Lower bounds from spin-reflection positivity for a 16-site piece of the square lattice in the attractive Hubbard model

The sites, with one orbital each, lie on a square grid:

 1   2   3   4   5
 6   7   8   9  10
    11      12  13  14
                15  16

The 21 nearest-neighbour bonds are 1–2–3–4–5, 6–7–8–9–10, 12–13–14, 15–16, 1–6, 2–7, 3–8, 4–9, 5–10, 7–11, 9–12, 10–13, 13–15 and 14–16. The Hamiltonian is H = −Σ tᵢⱼhᵢⱼ + U Σ nᵢ↑nᵢ↓, where hᵢⱼ = Σσ (c†ᵢσ cⱼσ + h.c.) hops along a bond. The hopping tᵢⱼ is −0.2 on the diagonals 1–7, 2–6, 2–8, 3–7, 3–9, 4–8, 4–10, 5–9, 6–11, 8–11, 8–12, 9–13, 10–12, 10–14, 12–15, 13–16 and 14–15, and 1 on the other bonds, with U = −6.

E(N) is the lowest energy of this finite lattice model with N electrons. We certify E(4) and its even neighbours.

Bounds are rounded outwards (lower ones down, upper ones up), unless marked ≈. Differences and percentages come from the printed numbers, and errors marked < are rounded up.

Every multiplet of 4 electrons has a state with two of each spin. Its amplitudes form a 120×120 matrix W, indexed by the up and down occupations a and b. H acts as L(W) = TW + WT + D∘W, where T is the one-body operator for two spinless fermions, ∘ multiplies entries and D(a, b) = −6a·b. So D is minus a Gram matrix.

Replacing a Hermitian W by |W| can't raise that term and changes no other, so some lowest state has W₀ ⪰ 0 (Lieb). If W ≻ 0 and L(W) ⪰ eW, then E(4) tr(W₀W) = tr(W₀L(W)) ≥ e tr(W₀W). This matrix form of Barta's bound needs only 120×120 factorizations for 14,400 amplitudes. The one-electron levels are −2.488, −2.151, −1.769, −1.244, −1.077, −0.846, −0.597, −0.436, −0.158, 0.022, 0.617, 0.916, 1.039, 2.057, 2.744 and 3.370. W = 1 has L(W) = 2T − 12, so the lowest two give e ≈ 2×(−4.639) − 12 = −21.278. The best determinant found gives −14.42910 and a converged Lanczos vector −15.20212. Errors below are measured from the latter, as shares of the correlation energy between the two, 0.77302.

The matrix exp(−βT) is a number-projected BCS state, and multiplying its entries by exp(−gD), a Gutzwiller factor, keeps it positive. With tr W² = 1 and δ = 10⁻⁷ added to the diagonal, the largest e and the Rayleigh quotient bracket E(4) (a dash is below −100):

β | g = 0 | g = 0.05 | g = 0.1 | g = 0.2 | g = 0.3
0.15 | [−18.1, −14.0] | [−18.8, −13.7] | [−19.3, −13.3] | [−20.1, −12.7] | [−20.6, −12.4]
0.3 | [−22.1, −14.67] | [−17.0, −14.51] | [−17.8, −14.1] | [−19.1, −13.3] | [−20.0, −12.8]
0.4 | [−39, −14.64] | [−16.3, −14.74] | [−17.0, −14.50] | [−18.5, −13.7] | [−19.6, −13.0]
0.7 | [–, −13.9] | [−27, −14.72] | [−16.17, −14.91] | [−17.1, −14.32] | [−18.6, −13.4]
1.5 | [–, −12.4] | [−38, −13.6] | [−22.4, −14.49] | [−17.5, −14.75] | [−17.5, −14.0]
3 | [–, −11.5] | [−46, −12.6] | [−28, −13.6] | [−20.7, −14.52] | [−19.2, −14.1]

The best lower bound here, at β = 0.7 and g = 0.1, errs by 125%, and the best upper bound, at the same point, by 38%. Lanczos vectors grown from W = 1 needn't be positive, so δ is tuned for their lower bounds.

steps | least eigenvalue of W | δ | E(4) ≥ | error | E(4) ≤ | error
4 | 8×10⁻⁴ | 0.03 | −16.33 | 146% | −14.793 | 53%
8 | −0.01 | 0.03 | −17.06 | 240% | −15.124 | 10%
12 | −0.007 | 0.03 | −17.24 | 264% | −15.187 | 2.0%
16 | 10⁻⁴ | 0.01 | −16.84 | 212% | −15.1992 | 0.38%
24 | 3×10⁻⁴ | 0.001 | −15.80 | 77% | −15.20190 | 0.028%
32 | 3×10⁻⁴ | 10⁻⁴ | −15.300 | 13% | −15.20210 | 0.0026%
48 | 3×10⁻⁴ | 10⁻⁵ | −15.215 | 1.7% | −15.20212 | <0.002%

After 114 Lanczos steps, W's eigenvalues begin 0.559, 0.372, 0.295, 0.258 and 0.224. With δ = 10⁻⁹ it proves −15.20213 ≤ E(4) ≤ −15.20212, in 0.2 s. Other sectors go the same way.

N | size of W | free electrons | E(N) ≥ | E(N) ≤ | E(N) − E(N − 2)
2 | 16 | −4.976 | −7.6802 | −7.6801 | –
4 | 120 | −9.278 | −15.2022 | −15.2021 | [−7.5221, −7.5219]
6 | 560 | −12.816 | −22.5278 | −22.5277 | [−7.3257, −7.3255]

So at N = 4 the next pair costs 0.1962 to 0.1966 more than the last, against 0.764 for free electrons.